Levels of the one-dimensional well e^(−x²) + x²e^(−4x²), from integrals of the potential

On the whole line, H = −d²/dx² − g v(x), with v = e^(−x²) + x²e^(−4x²). Write its levels as −κ², with κ₁ > κ₂ > …. Bound κ₁ for g = 0.3, 1, 2.5, 5, 8 and 25, using only integrals of v and its derivatives. Relative errors are in brackets.

Bounds are rounded outwards (lower ones down, upper ones up). Percentages come from the printed numbers.

The Faddeev–Zakharov trace identities say that Σκ = I₁ + m₀, Σκ³ = I₃ − 3m₂, Σκ⁵ = I₅ + 5m₄ and Σκ⁷ = I₇ − 7m₆. The I are the Korteweg–de Vries integrals below, and mₙ = −∫₀^∞ kⁿ ln|t(k)| dk/π, where t is the transmission amplitude. Since |t| ≤ 1, the mₙ are moments of a positive measure, and dropping them gives bounds that alternate in direction.

Here v′ = (2x − 8x³)e^(−4x²) − 2x e^(−x²) and v″ = (4x² − 2)e^(−x²) + (2 − 40x² + 64x⁴)e^(−4x²). Over the whole line, and enclosed in interval arithmetic,
∫v = 17√π/16 ≈ 1.8832322
∫v² = √5 √π/25 + 515√2 √π/1024 ≈ 1.419191
∫v³ = (256 + 1152√6 + 9221√3)√π/27648 ≈ 1.2211938
∫v⁴ ≈ 1.104579
∫v′² = 4√5 √π/125 + 135√2 √π/256 ≈ 1.448681
∫vv′² = (1024 + 432√6 + 6945√3)√π/31104 ≈ 0.8041274
∫v″² = 153√2 √π/64 ≈ 5.992408

I₁ = (1/4)∫gv ≈ 0.4708081g
I₃ = (3/16)∫g²v² ≈ 0.2660983g²
I₅ = (5/32)∫(g³v³ − g²v′²/2) ≈ 0.1908115g³ − 0.1131782g²
I₇ = (35/256)∫(g⁴v⁴ − 2g³vv′² + g²v″²/5) ≈ 0.1510167g⁴ − 0.2198786g³ + 0.1638549g²

For g ≤ 2.5 there is exactly one level: I₁ > 0 requires one, a wall at x = 0 removes at most one, and a validated node count finds none on either side of it. So κ₁ lies above I₁ and I₅^(1/5) (if I₅ > 0), and below I₃^(1/3) and I₇^(1/7). Cauchy–Schwarz does better: m₂² ≤ m₀m₄ raises the lower bound, and m₄² ≤ m₂m₆ lowers the upper one. Errors are measured from the middle of the node count's interval.
- g = 0.3: the four integrals are about 0.141242, 0.0239488, −0.00503413 and 0.0100335. So κ₁ is above 0.141 (41%), and below 0.289 (22%) and 0.519 (119%). Cauchy–Schwarz leaves 0.177 (25%) to 0.273 (15%), and node counting gives 0.2371 < κ₁ < 0.2372.
- g = 1: the four integrals are about 0.470808, 0.266098, 0.0776333 and 0.0949930. So κ₁ is above 0.470 (25%) and 0.599 (3.8%), and below 0.644 (3.4%) and 0.715 (15%). Cauchy–Schwarz leaves 0.609 (2.2%) to 0.635 (1.9%), and node counting gives 0.6229 < κ₁ < 0.6230.
- g = 2.5: the four integrals are about 1.17702, 1.66311, 2.27407 and 3.48758. So κ₁ is above 1.1770 (0.48%) and 1.1785 (0.35%), and below 1.1848 (0.18%) and 1.196 (1.1%). Cauchy–Schwarz leaves 1.1813 (0.11%) to 1.18316 (0.045%), and node counting gives 1.182624 < κ₁ < 1.182626.

With any number of levels, κ₁³ ≤ I₃, κ₁⁷ ≤ I₇ and κ₁² ≥ I₅/I₃. If κ₁³ has to exceed I₃/2, then κ₁⁵ + (I₃ − κ₁³)^(5/3) ≥ I₅ is stronger.
- g = 5: the four integrals are about 2.35404, 6.65246, 21.0220 and 70.9970. So κ₁ is below 1.881 (2.4%) and 1.8385 (0.090%), and above 1.777 (3.3%) and 1.8334 (0.19%). As I₁ exceeds the best upper bound, there are at least two levels. Node counting gives 1.83685 < κ₁ < 1.83686, and numerically κ ≈ 1.837 and 0.7277, whose cubes make up 99% of I₃.
- g = 8: the four integrals are about 3.76646, 17.0303, 90.4521 and 516.473. So κ₁ is below 2.58 (6.0%) and 2.4411 (0.26%), and above 2.30 (5.5%) and 2.434624 (0.0039%). As I₁ exceeds the best upper bound, there are at least two levels. Node counting gives 2.434718 < κ₁ < 2.434719, and numerically κ ≈ 2.4347 and 1.3743, whose cubes make up 99.99% of I₃.
- g = 25: the four integrals are about 11.7702, 166.311, 2910.69 and 55657.7. So κ₁ is below 5.50 (19%) and 4.77 (2.9%), and above 4.18 (9.8%). As I₁ exceeds twice the best upper bound, there are at least three levels. Node counting gives 4.633 < κ₁ < 4.634, and numerically κ ≈ 4.6335, 3.6853, 2.4770 and 1.1560, whose cubes make up 99.98% of I₃.